Forces and potentials from energy bounds for ¹A₁, ³A₁ and ³B₂ in BHe₂⁷⁺ (equilateral triangle, R = 0.8 bohr)

Two electrons move in the continuum around fixed nuclei: B, He(1) and He(2) form an equilateral triangle of side R, where R = 0.8. In atomic units Ĥ = h₁ + h₂ + 1/r₁₂, with h = −∇²/2 − 5/r_B − 2/r_He(1) − 2/r_He(2). Energies omit the nuclear repulsion, 4/0.8 + 2·10/0.8 = 30. The point group is C2v, with B at (0, 0, 0.31), He(1) at (0, 0.40, −0.38) and He(2) at (0, −0.40, −0.38). In each of the sectors ¹A₁ (totally symmetric), ³A₁ and ³B₂ (transforming like y), the levels are E₀ ≤ E₁ ≤ …, with each multiplet counted once. What does an enclosure of E₀ prove about the exact state?

Bounds are rounded outwards (lower ones and ρ down, upper ones up), and the factor 2λ + 2c − s is rounded up. Relative widths come from the printed numbers.

Certified lower bounds on the levels of h include −17.631 (1a₁), −10.116 (2a₁), −8.306 (1b₂), −6.163 (3a₁), −4.993 (2b₂), −4.801 (4a₁) and −3.862 (3b₂). Their sums bound the levels of Ĥ, as the repulsion is positive. Bazley's projection, 1/r₁₂ ≥ (Q r₁₂ Q)⁻¹ with Q spanned by the pairs of 39 orbitals, restores part of it:

sector | some low configurations without repulsion | Bazley's E₀ ≥ | Bazley's E₁ ≥
¹A₁ | (1a₁)² −35.262, 1a₁ 2a₁ −27.747, 1a₁ 3a₁ −23.794 | −32.612 | −26.186
³A₁ | 1a₁ 2a₁ −27.747, 1a₁ 3a₁ −23.794, 1a₁ 4a₁ −22.432 | −26.499 | −22.722
³B₂ | 1a₁ 1b₂ −25.937, 1a₁ 2b₂ −22.624, 1a₁ 3b₂ −21.493 | −24.711 | −21.628

A normalized ψ of K correlated Gaussians has λ = ⟨Ĥ⟩ and r = (Ĥ − λ)ψ. Even with half its kinetic energy, h is certified to stay above −32. So with T the electrons' kinetic energy and any s > 0, Ĥ + c ≥ (T + s)/2 for c = 64 + s/2. Given ρ ≤ E₁ and μ ≥ ⟨r|(Ĥ + c)⁻¹|r⟩, the weighted Temple inequality bounds λ − E₀ by ε = μ(ρ + c)/(ρ − λ). Where Bazley's bound on E₀ is closer, ε is the distance to that. The part χ of ψ orthogonal to the exact state lies above ρ and has ⟨χ|Ĥ − E₀|χ⟩ ≤ ε, so ‖χ‖² ≤ b = ε/(ρ − λ) and ⟨χ|T|χ⟩ ≤ τ = 2ε + (2λ + 2c − s)b. By hydrogen's inequality ⟨χ|1/r|χ⟩ ≤ ‖χ‖‖∇χ‖, its 1/r₁₂ is at most √(bτ), and its Σ1/r over both electrons twice that. For an operator A ≥ 0, √⟨A⟩ obeys the triangle inequality, so the exact mean lies between the two values (√⟨ψ|A|ψ⟩ ± √⟨χ|A|χ⟩)², once the larger is divided by 1 − b. Each step is rounded outwards, with μ covering the rounding of λ, and each ± has one more unit in its last digit for the rounding of the root before it.

¹A₁ has ρ = −26.186, s = 20 and c = 74. Some smaller bases give:

K | λ | μ | ε | b | τ | √(T in ψ) ± √τ | exact T
32 | −32.3515 | 0.00167 | 0.0130 | 0.00211 | 0.160 | 4.623 ± 0.401 | [17.8, 25.3]
64 | −32.35221 | 0.000152 | 0.00118 | 0.000192 | 0.0146 | 4.623 ± 0.122 | [20.2, 22.6]
128 | −32.3522664 | 1.23×10⁻⁵ | 0.0000954 | 1.55×10⁻⁵ | 0.00118 | 4.6233 ± 0.0345 | [21.05, 21.70]

At K = 256 (68 s), λ = −32.3522703 and μ = 2.15×10⁻⁶. Rounding up, ε = 0.0000167, b = 0.0000167/6.1662703 = 2.71×10⁻⁶, τ = 2·0.0000167 + 63.30·2.71×10⁻⁶ = 0.000205 and √(bτ) = 2.36×10⁻⁵.

A | mean in ψ | its root ± √(bound in χ) | exact mean | relative width
T | 21.37452 | 4.6233 ± 0.0145 | [21.24, 21.51] | 1.3%
1/r₁₂ | 2.730287 | 1.65236 ± 0.00487 | [2.714, 2.747] | 1.2%
Σ1/r_B | 9.131469 | 3.02183 ± 0.00689 | [9.089, 9.174] | 0.93%
Σ1/r_He(1) | 2.699934 | 1.64315 ± 0.00689 | [2.677, 2.723] | 1.7%

³A₁ has ρ = −22.722, s = 20 and c = 74. Some smaller bases give:

K | λ | μ | ε | b | τ | √(T in ψ) ± √τ | exact T
32 | −26.4672 | 0.00407 | 0.0318 | 0.00850 | 0.702 | 4.280 ± 0.839 | [11, 27]
64 | −26.46887 | 0.000425 | 0.00582 | 0.00156 | 0.129 | 4.280 ± 0.361 | [15.3, 21.6]
128 | −26.469024 | 4.99×10⁻⁵ | 0.000683 | 0.000183 | 0.0152 | 4.280 ± 0.125 | [17.2, 19.5]

At K = 256 (71 s), λ = −26.469041 and μ = 8.94×10⁻⁶. Rounding up, ε = 0.000123, b = 0.000123/3.747041 = 3.29×10⁻⁵, τ = 2·0.000123 + 75.07·3.29×10⁻⁵ = 0.00272 and √(bτ) = 0.000300.

A | mean in ψ | its root ± √(bound in χ) | exact mean | relative width
T | 18.32058 | 4.2803 ± 0.0523 | [17.87, 18.78] | 5.0%
1/r₁₂ | 1.23978 | 1.1135 ± 0.0175 | [1.201, 1.280] | 6.4%
Σ1/r_B | 6.51475 | 2.5524 ± 0.0246 | [6.38, 6.65] | 4.1%
Σ1/r_He(1) | 3.36391 | 1.8341 ± 0.0246 | [3.27, 3.46] | 5.6%

³B₂ has ρ = −21.628, s = 20 and c = 74. Some smaller bases give:

K | λ | μ | ε | b | τ | √(T in ψ) ± √τ | exact T
32 | −24.6775 | 0.00502 | 0.0335 | 0.0110 | 0.933 | 4.141 ± 0.967 | [10, 27]
64 | −24.67950 | 0.000538 | 0.00924 | 0.00303 | 0.257 | 4.142 ± 0.508 | [13.2, 21.7]
128 | −24.67970 | 7.18×10⁻⁵ | 0.00124 | 0.000407 | 0.0345 | 4.142 ± 0.187 | [15.6, 18.8]

At K = 256 (70 s), λ = −24.679734 and μ = 1.20×10⁻⁵. Rounding up, ε = 0.000206, b = 0.000206/3.051734 = 6.76×10⁻⁵, τ = 2·0.000206 + 78.65·6.76×10⁻⁵ = 0.00573 and √(bτ) = 0.000623.

A | mean in ψ | its root ± √(bound in χ) | exact mean | relative width
T | 17.15292 | 4.1416 ± 0.0758 | [16.5, 17.8] | 7.6%
1/r₁₂ | 1.21284 | 1.1013 ± 0.0251 | [1.15, 1.27] | 9.9%
Σ1/r_B | 6.18897 | 2.4878 ± 0.0354 | [6.01, 6.37] | 5.8%
Σ1/r_He(1) | 3.02516 | 1.7393 ± 0.0354 | [2.90, 3.15] | 8.3%

The total energy E is E₀ ∈ [λ − ε, λ] plus the centres' own 30. The virial theorem gives the force on a uniform stretch, −R dE/dR = E + ⟨T⟩:

state | E | E + ⟨T⟩ | dE/dR | the frame tends to
¹A₁ | [−2.3523, −2.3522] | [18.8877, 19.1578] | [−23.95, −23.60] | expand
³A₁ | [3.5308, 3.5310] | [21.4008, 22.3110] | [−27.9, −26.7] | expand
³B₂ | [5.3200, 5.3203] | [21.8200, 23.1203] | [−29.0, −27.2] | expand

The exact means are ordered (with overlapping ones in braces) as follows.
T: ³B₂ < ³A₁ < ¹A₁
1/r₁₂: {³B₂, ³A₁} < ¹A₁
Σ1/r_B: ³B₂ < ³A₁ < ¹A₁
Σ1/r_He(1): ¹A₁ < ³B₂ < ³A₁